Adsorbed layer on the centred rectangular lattice, with a hard core, V₂, V₃, V₄ and V₅

The infinite centred rectangular lattice consists of the integer points (x, y) with x + y even, with metric R² = x² + 2y². Each site has an occupation n = 0 or 1, and H = Σ V nᵢnⱼ, counting each pair once, with couplings labelled by symmetry class. No two particles may form a pair of class 1. The particles model adatoms on the long-bridge sites of a bcc(110) face, ignoring any lower symmetry of the substrate.

class | R² | example | pairs per site
1 | 3 | (0,0) to (1,1) | 2
2 | 4 | (0,0) to (2,0) | 1
3 | 8 | (0,0) to (0,2) | 1
4 | 11 | (0,0) to (3,1) | 2
5 | 12 | (0,0) to (2,2) | 2

Bound the least energy per site E₀ at each coverage θ from 0 to close packing, for (V₂, V₃, V₄, V₅) = (10, −2, 2, 3), (12, 3, −2, 4), (20, 13, 1, 4), (3, 1, 1, 1), (6, 3, 4, 5), (4, 2, 2, 1), (12, 1, 4, 1), (10, 4, 3, 1) and (20, 8, 1, 7).

With spatial averages θ = ⟨n⟩ and P = ⟨nᵢnⱼ⟩, the energy per site is E = V₂P₂ + V₃P₃ + 2V₄P₄ + 2V₅P₅. An inequality that holds in every state of a small cluster can be averaged over all the cluster's symmetry images. That makes it a linear constraint on these moments in any configuration, periodic or not. Below, a, b, c, … are the values on a cluster's sites, in order, and brackets give the classes of their pairs. Coexisting domains of two structures attain the chord between their points (θ, E). Kanamori's method proves a chord to be E₀ by writing E minus the chord as a sum of nonnegative terms.

For (10, −2, 2, 3), E = 10P₂ − 2P₃ + 4P₄ + 6P₅. A search of periodic cells suggests these structures, with moments (θ, P₂, P₃, P₄, P₅):
I: the empty lattice; (0, 0, 0, 0, 0); E = 0
II: particles only where x ≡ 0 mod 4 (4-site cell); (1/4, 0, 1/4, 0, 0); E = −1/2
III: particles only where x ≡ 0 mod 3 (3-site cell); (1/3, 0, 1/3, 1/3, 0); E = 2/3
IV: particles only where x ≡ 0 mod 2 (2-site cell); (1/2, 1/2, 1/2, 0, 1/2); E = 7

On the right triangle a (0,0), b (2,0), c (0,2) [ab in class 2; ac in 3; bc in 5], the integer N = b+c−a has ⟨N⟩ = θ and ⟨N²⟩ = 3θ − 2P₂ − 2P₃ + 2P₅, so N(N−1) ≥ 0 gives L₁ = θ − P₂ − P₃ + P₅ ≥ 0.
Chord I–II is exact, as E + 2θ = 2L₁ + 12P₂ + 4P₄ + 4P₅ ≥ 0.
On the 4-site cluster a (−1,−1), b (0,0), c (2,0), d (1,1) [ab, bd, cd excluded; bc in 2; ac in 4; ad in 5], N = a+b+c+d has ⟨N⟩ = 4θ and ⟨N²⟩ = 4θ + 2P₂ + 2P₄ + 2P₅, so (N−1)(N−2) ≥ 0 gives L₂ = 1 − 4θ + P₂ + P₄ + P₅ ≥ 0.
Chord II–III is exact, as E − (14θ − 4) = 2L₁ + 4L₂ + 8P₂ ≥ 0.
On (1,−1), (0,0), (3,1) [ab excluded; bc in 4; ac in 5], (a+b−c)(a+b−c−1) ≥ 0 gives L₃ = θ − P₄ − P₅ ≥ 0.
Chord III–IV is exact, as E − (38θ − 12) = 2L₁ + 12L₂ + 8L₃ ≥ 0.
On (0,0), (2,0) [in class 2], L₄ = ⟨b(1−a)⟩ = θ − P₂ ≥ 0.
Also 1/2 − θ = (1/2)L₂ + (1/2)L₃ + (1/2)L₄, so IV is close-packed.

So at chemical potential μ the ground state has θ = 1/4 for −2 < μ < 14 and θ = 1/3 for 14 < μ < 38. A linear program at fixed θ also bounds E₀, starting from the range that the one-site moment leaves each term alone (Fréchet's inequalities). The table gives its bound at the θ of II, III and IV as larger clusters are admitted, and the worst gap there, relative to |E| = 7 of IV.

θ | 1/4 | 1/3 | 1/2 | gap
each term alone (Fréchet) | −1/2 | −2/3 | −1 | 114%
plus L on ≤ 3 sites | −1/2 | −2/3 | −1 | 114%
plus L on ≤ 4 sites | −1/2 | 2/3 | 7 | 0

For (12, 3, −2, 4), E = 12P₂ + 3P₃ − 4P₄ + 8P₅. The candidates are:
I: θ = 0, E = 0
V: particles only where 2x + y ≡ 0 mod 5 (5-site cell); (1/5, 0, 0, 1/10, 0); E = −2/5
III: θ = 1/3, E = −1/3
IV: θ = 1/2, E = 23/2

On (0,0), (3,1), (0,2) [ac in 3; ab, bc in 4], (a−b+c)(a−b+c−1) ≥ 0 gives L₅ = θ + P₃ − 2P₄ ≥ 0.
Chord I–V is exact, as E + 2θ = 2L₅ + 12P₂ + P₃ + 8P₅ ≥ 0.
On a (0,0), b (2,0), c (1,1), d (0,2), e (2,2) [ac, bc, cd, ce excluded; ab, de in 2; ad, be in 3; ae, bd in 5], N = a+b+c+d+e has ⟨N⟩ = 5θ and ⟨N²⟩ = 5θ + 4P₂ + 4P₃ + 4P₅, so (N−1)(N−2) ≥ 0 gives L₆ = 1 − 5θ + 2P₂ + 2P₃ + 2P₅ ≥ 0.
Chord V–III is exact, as E − ((1/2)θ − 1/2) = 2L₅ + (1/2)L₆ + 11P₂ + 7P₅ ≥ 0.
On the rhombus a (1,−1), b (0,0), c (2,0), d (1,1) [ab, ac, bd, cd excluded; bc in 2; ad in 3], N = a+b+c+d has ⟨N⟩ = 4θ and ⟨N²⟩ = 4θ + 2P₂ + 2P₃, so (N−1)(N−2) ≥ 0 gives L₇ = 1 − 4θ + P₂ + P₃ ≥ 0.
Chord III–IV is exact, as E − (71θ − 24) = 12L₁ + 9L₂ + 13L₃ + 15L₇ ≥ 0.
So θ = 1/5 for −2 < μ < 1/2 and θ = 1/3 for 1/2 < μ < 71. At θ = 1/2 the linear program's bound, with Fréchet's inequalities always kept, drops from 23/2 to 11/2 without L₁, 19/2 without L₃ and 13/2 without L₇. No other single L matters there.

For (20, 13, 1, 4), E = 20P₂ + 13P₃ + 2P₄ + 8P₅. The candidates are:
I: θ = 0, E = 0
VI: particles only where 3x − y ≡ 0 mod 12 (6-site cell); (1/6, 0, 0, 0, 0); E = 0
V: θ = 1/5, E = 1/5
VII: particles only where 3x − y ≡ 0 mod 8 (4-site cell); (1/4, 0, 0, 1/8, 1/8); E = 5/4
III: θ = 1/3, E = 5
IV: θ = 1/2, E = 41/2

Chord I–VI is exact, as E = 20P₂ + 13P₃ + 2P₄ + 8P₅ ≥ 0.
On a (0,0), b (2,0), c (−1,1), d (1,1), e (0,2), f (2,2) [ac, ad, bd, ce, de, df excluded; ab, cd, ef in 2; ae, bf in 3; bc, cf in 4; af, be in 5], N = a+b+c+d+e+f has ⟨N⟩ = 6θ and ⟨N²⟩ = 6θ + 6P₂ + 4P₃ + 4P₄ + 4P₅, so (N−1)(N−2) ≥ 0 gives L₈ = 1 − 6θ + 3P₂ + 2P₃ + 2P₄ + 2P₅ ≥ 0.
Chord VI–V is exact, as E − (6θ − 1) = L₈ + 17P₂ + 11P₃ + 6P₅ ≥ 0.
Chord V–VII is exact, as E − (21θ − 4) = 3L₅ + 4L₈ + 8P₂ + 2P₃ ≥ 0.
On a (0,0), b (2,0), c (−1,1), d (1,1), e (0,2) [ac, ad, bd, ce, de excluded; ab, cd in 2; ae in 3; bc in 4; be in 5], N = a+b+c+d+e has ⟨N⟩ = 5θ and ⟨N²⟩ = 5θ + 4P₂ + 2P₃ + 2P₄ + 2P₅, so (N−1)(N−2) ≥ 0 gives L₉ = 1 − 5θ + 2P₂ + P₃ + P₄ + P₅ ≥ 0.
Chord VII–III is exact, as E − (45θ − 10) = 3L₆ + 5L₇ + 2L₉ + 5P₂ ≥ 0.
Chord III–IV is exact, as E − (93θ − 26) = 6L₁ + 7L₂ + 5L₃ + 19L₇ ≥ 0.
So θ = 1/6 for 0 < μ < 6, θ = 1/5 for 6 < μ < 21, θ = 1/4 for 21 < μ < 45 and θ = 1/3 for 45 < μ < 93. At θ = 1/2 the linear program's bound drops from 41/2 to 35/2 without L₁ and 25/2 without L₇. No other single L matters there.

For (3, 1, 1, 1), E = 3P₂ + P₃ + 2P₄ + 2P₅. The candidates are:
I: θ = 0, E = 0
VI: θ = 1/6, E = 0
II: θ = 1/4, E = 1/4
III: θ = 1/3, E = 1
IV: θ = 1/2, E = 3

Chord I–VI is exact, as E = 3P₂ + P₃ + 2P₄ + 2P₅ ≥ 0.
Chord VI–II is exact, as E − (3θ − 1/2) = (1/2)L₈ + (3/2)P₂ + P₄ + P₅ ≥ 0.
Chord II–III is exact, as E − (9θ − 2) = L₂ + L₉ ≥ 0.
Chord III–IV is exact, as E − (12θ − 3) = 2L₂ + L₇ ≥ 0.
So θ = 1/6 for 0 < μ < 3, θ = 1/4 for 3 < μ < 9 and θ = 1/3 for 9 < μ < 12. At θ = 1/2 the linear program's bound drops from 3 to 5/2 without L₇. No other single L matters there.

For (6, 3, 4, 5), E = 6P₂ + 3P₃ + 8P₄ + 10P₅. The candidates are:
I: θ = 0, E = 0
VI: θ = 1/6, E = 0
II: θ = 1/4, E = 3/4
VIII: particles only where y ≡ 0 mod 3 (3-site cell); (1/3, 1/3, 0, 0, 0); E = 2
IV: θ = 1/2, E = 19/2

Chord I–VI is exact, as E = 6P₂ + 3P₃ + 8P₄ + 10P₅ ≥ 0.
Chord VI–II is exact, as E − (9θ − 3/2) = (3/2)L₈ + (3/2)P₂ + 5P₄ + 7P₅ ≥ 0.
Chord II–VIII is exact, as E − (15θ − 3) = (3/2)L₂ + (3/2)L₈ + (7/2)P₄ + (11/2)P₅ ≥ 0.
Chord VIII–IV is exact, as E − (45θ − 13) = 7L₁ + 3L₂ + 10L₇ + 5P₄ ≥ 0.
So θ = 1/6 for 0 < μ < 9, θ = 1/4 for 9 < μ < 15 and θ = 1/3 for 15 < μ < 45. At θ = 1/2 the linear program's bound drops from 19/2 to 17/2 without L₁ and 15/2 without L₇. No other single L matters there.

For (4, 2, 2, 1), E = 4P₂ + 2P₃ + 4P₄ + 2P₅. The candidates are:
I: θ = 0, E = 0
VI: θ = 1/6, E = 0
IX: particles only at (0,0), with periods (2,2), (2,−2) (4-site cell); (1/4, 0, 0, 0, 1/4); E = 1/2
VIII: θ = 1/3, E = 4/3
IV: θ = 1/2, E = 4

Chord I–VI is exact, as E = 4P₂ + 2P₃ + 4P₄ + 2P₅ ≥ 0.
Chord VI–IX is exact, as E − (6θ − 1) = L₈ + P₂ + 2P₄ ≥ 0.
Chord IX–VIII is exact, as E − (10θ − 2) = 2L₉ + 2P₄ ≥ 0.
Chord VIII–IV is exact, as E − (16θ − 4) = 2L₂ + 2L₇ + 2P₄ ≥ 0.
So θ = 1/6 for 0 < μ < 6, θ = 1/4 for 6 < μ < 10 and θ = 1/3 for 10 < μ < 16. At θ = 1/2 the linear program's bound drops from 4 to 3 without L₇. No other single L matters there.

For (12, 1, 4, 1), E = 12P₂ + P₃ + 8P₄ + 2P₅. The candidates are:
I: θ = 0, E = 0
VI: θ = 1/6, E = 0
II: θ = 1/4, E = 1/4
X: particles only where 2x + y ≡ 0, 2, 4 mod 8 (8-site cell); (3/8, 1/4, 1/4, 0, 1/4); E = 15/4
IV: θ = 1/2, E = 15/2

Chord I–VI is exact, as E = 12P₂ + P₃ + 8P₄ + 2P₅ ≥ 0.
Chord VI–II is exact, as E − (3θ − 1/2) = (1/2)L₈ + (21/2)P₂ + 7P₄ + P₅ ≥ 0.
On the parallelogram a (0,0), b (2,0), c (−1,1), d (1,1) [ac, ad, bd excluded; ab, cd in 2; bc in 4], N = a+b+c+d has ⟨N⟩ = 4θ and ⟨N²⟩ = 4θ + 4P₂ + 2P₄, so (N−1)(N−2) ≥ 0 gives L₁₀ = 1 − 4θ + 2P₂ + P₄ ≥ 0.
On a (0,0), b (2,0), c (−1,1), d (1,1), e (0,2), f (2,2), add these lines, whose means follow the arrows:
  −2(a + b + e + f) − 3(c + d) → −14θ
  3cd + ab + ef → 5P₂
  ae + bf → 2P₃
  2(bc + cf) → 4P₄
  af + be → 2P₅
Over 22 allowed states the least sum is −3, so L₁₁ = 3 − 14θ + 5P₂ + 2P₃ + 4P₄ + 2P₅ ≥ 0.
Chord II–X is exact, as E − (28θ − 27/4) = L₂ + (17/4)L₁₀ + (1/2)L₁₁ + (3/4)P₄ ≥ 0.
Chord X–IV is exact, as E − (30θ − 15/2) = 2L₂ + L₇ + (9/2)L₁₀ + (3/2)P₄ ≥ 0.
So θ = 1/6 for 0 < μ < 3, θ = 1/4 for 3 < μ < 28 and θ = 3/8 for 28 < μ < 30. At θ = 1/2 the linear program's bound drops from 15/2 to 29/4 without L₇. No other single L matters there.

For (10, 4, 3, 1), E = 10P₂ + 4P₃ + 6P₄ + 2P₅. The candidates are:
I: θ = 0, E = 0
VI: θ = 1/6, E = 0
IX: θ = 1/4, E = 1/2
X: θ = 3/8, E = 4
IV: θ = 1/2, E = 8

Chord I–VI is exact, as E = 10P₂ + 4P₃ + 6P₄ + 2P₅ ≥ 0.
Chord VI–IX is exact, as E − (6θ − 1) = L₈ + 7P₂ + 2P₃ + 4P₄ ≥ 0.
Chord IX–X is exact, as E − (28θ − 13/2) = 2L₇ + (3/2)L₁₀ + L₁₁ + (1/2)P₄ ≥ 0.
Chord X–IV is exact, as E − (32θ − 8) = 2L₂ + 4L₇ + 2L₁₀ + 2P₄ ≥ 0.
So θ = 1/6 for 0 < μ < 6, θ = 1/4 for 6 < μ < 28 and θ = 3/8 for 28 < μ < 32. At θ = 1/2 the linear program's bound drops from 8 to 7 without L₇. No other single L matters there.

For (20, 8, 1, 7), E = 20P₂ + 8P₃ + 2P₄ + 14P₅. The candidates are:
I: θ = 0, E = 0
VI: θ = 1/6, E = 0
V: θ = 1/5, E = 1/5
III: θ = 1/3, E = 10/3
IV: θ = 1/2, E = 21

Chord I–VI is exact, as E = 20P₂ + 8P₃ + 2P₄ + 14P₅ ≥ 0.
Chord VI–V is exact, as E − (6θ − 1) = L₈ + 17P₂ + 6P₃ + 12P₅ ≥ 0.
On a (1,−1), b (0,0), c (2,0), d (−1,1), e (1,1), f (0,2), g (2,2), add:
  −a − 2(b + c + d + e + f) → −11θ
  2(bc + de) + fg → 5P₂
  2bf + ae → 3P₃
  2cd → 2P₄
  2(ad + cf) → 4P₅
  af − ag → 0, in a further class 7, with R² = 19
Over 30 allowed states the least sum is −2, so L₁₂ = 2 − 11θ + 5P₂ + 3P₃ + 2P₄ + 4P₅ ≥ 0.
Chord V–III is exact, as E − ((47/2)θ − 9/2) = (5/2)L₆ + L₁₂ + 10P₂ + 5P₅ ≥ 0.
Chord III–IV is exact, as E − (106θ − 32) = 18L₁ + 4L₃ + 26L₇ + 6L₁₀ ≥ 0.
So θ = 1/6 for 0 < μ < 6, θ = 1/5 for 6 < μ < 47/2 and θ = 1/3 for 47/2 < μ < 106. At θ = 1/2 the linear program's bound drops from 21 to 15 without L₁ and 14 without L₇. No other single L matters there.

The searches whose results were kept took 0.1 s, with candidate clusters and inequalities already listed.